Is there a gap in a qubit chain with the move 001 ↔ 110 ↔ 111?

Each site of an infinite chain has the states |0⟩, |1⟩, and H = Σhᵢ, where hᵢ acts on 3 consecutive sites as P₁ + P₂, with orthogonal projectors on
P₁: 2|001⟩ + 3|110⟩ + 2|111⟩
P₂: |100⟩
Bound Δ, the infimum of the positive spectrum over all finite defects and domain walls between zero-energy states.

All bounds are rounded outwards (lower ones down, upper ones up). The percentage width comes from the printed bounds, as does the percentage after “at least”, which is rounded down.

Up to period 3, the repeating patterns on which no term acts are 0 and 01.

Upper bounds. H maps a finite defect in such patterns only to other shapes and positions of it, and any positive level among these is at least Δ (z is the Bloch phase per step, tried at ±1). A search of hundreds of defects for low levels gave these examples:
- …1010 000… cannot move. On it H = 1.
- …000 1 1010… reaches more than 1000 shapes. Keeping 3, 10, 40, 200, 1000 of them, always adding the narrowest neighbour (widths up to 3, 5, 7, 9, 11), and minimizing ⟨H²⟩/⟨H⟩, which ignores zero modes, gives Δ ≤ 0.112, 0.0618, 0.0489, 0.0446, 0.0436, the last at z = −1.

On 4 sites, h₁+h₂ splits the strings on which it acts into connected classes:
0001 0110 0111: [[4,6,4], [6,9,6], [4,6,4]]/17, eigenvalues 0 (×2), 1
0010 0011 1001 1100 1101 1110 1111: [[4,0,0,6,0,4,0], [0,4,0,0,6,0,4], [0,0,21,0,0,6,4], [6,0,0,26,0,6,0], [0,6,0,0,9,0,6], [4,0,6,6,0,13,6], [0,4,4,0,6,6,8]]/17, characteristic polynomial x²(x − 1)(4913x⁴ − 19652x³ + 24837x² − 10370x + 1028), eigenvalues 0 (×2), 0.142, 0.543, 1, 1.46, …
0100 (and 1 more with this spectrum): 1

On 5 sites, h₁+h₂+h₃ has these classes:
the 15 strings connected to 00001: eigenvalues 0 (×2), 0.0165, 0.133, 0.335, 0.555, …
00010 00011 01001 01100 01101 01110 01111: [[4,0,0,6,0,4,0], [0,4,0,0,6,0,4], [0,0,21,0,0,6,4], [6,0,0,26,0,6,0], [0,6,0,0,9,0,6], [4,0,6,6,0,13,6], [0,4,4,0,6,6,8]]/17, characteristic polynomial x²(x − 1)(4913x⁴ − 19652x³ + 24837x² − 10370x + 1028), eigenvalues 0 (×2), 0.142, 0.543, 1, 1.46, …
01000 (and 2 more with this spectrum): 1
10001 10110 10111: [[21,6,4], [6,9,6], [4,6,4]]/17, characteristic polynomial x(17x² − 34x + 13), eigenvalues 0, (17 − 2√17)/17, (17 + 2√17)/17

Lower bounds. Let εₘ be the least nonzero level of m consecutive terms with open ends. Terms more than 2 apart commute, so their products are ≥ 0, and ‖h‖ ≤ 1. Squaring the block and adding its translates, as Knabe did, then gives Δ ≥ (mεₘ − 2²)/(m − 2), which no length below makes positive. More flexibly, a semidefinite program makes Σᵢⱼhᵢhⱼ/(m − |i − j|) − γΣhᵢ/m + Y⊗1 − 1⊗Y ≥ 0 on the block, where Y acts on the excited states of m − 1 terms, within each class of strings that they connect. Over all translates Y cancels and only distant products are missing, so H² ≥ γH and Δ ≥ γ.
m | largest matrix | εₘ ≥ | in the class of | unknowns in Y | γ | seconds
3 | 15 | 0.0165 | 00001 | 18 | fails (≈ −0.48) | 0.04
4 | 31 | 0.0165 | 000001 | 112 | fails (≈ −0.11) | 0.07
5 | 63 | 0.0179 | 0000001 | 561 | 0.0185 | 0.3
6 | 127 | 0.0179 | 00000001 | 2482 | 0.0305 | 5
7 | 255 | 0.0183 | 000000001 | – | not run | 0.1

What mattered at m = 5. Each version of that inequality is limited by a worst block state (uncertified), whose products at distance 0, 1, … add up to about the best γ, in units of its energy. With Y = 0 it has ≈0, 18, ≈0, 50, 32% of its energy on successive terms, whereas Y forces equal shares.
version | % of its energy in the leading parts of h | products by distance | γ
Y = 0 | P₁: 58, P₂: 42 | 1.000, −0.852, −0.472, ≈0, ≈0 | none
no products beyond distance 2 | P₁: 79, P₂: 21 | 1.000, −0.568, −0.591 | none
full | P₁: 93, P₂: 7 | 1.0000, −0.1904, −0.8506, 0.0337, 0.0259 | 0.0185

So 0.0305 ≤ Δ ≤ 0.0436, a width of 30% of the upper bound. The level ε₇ ≤ 0.0184, with <1, ≈0, 1, 4, 10, 52, 33% of its energy on successive terms, lies at least 39% below Δ: the ends put it inside the bulk gap.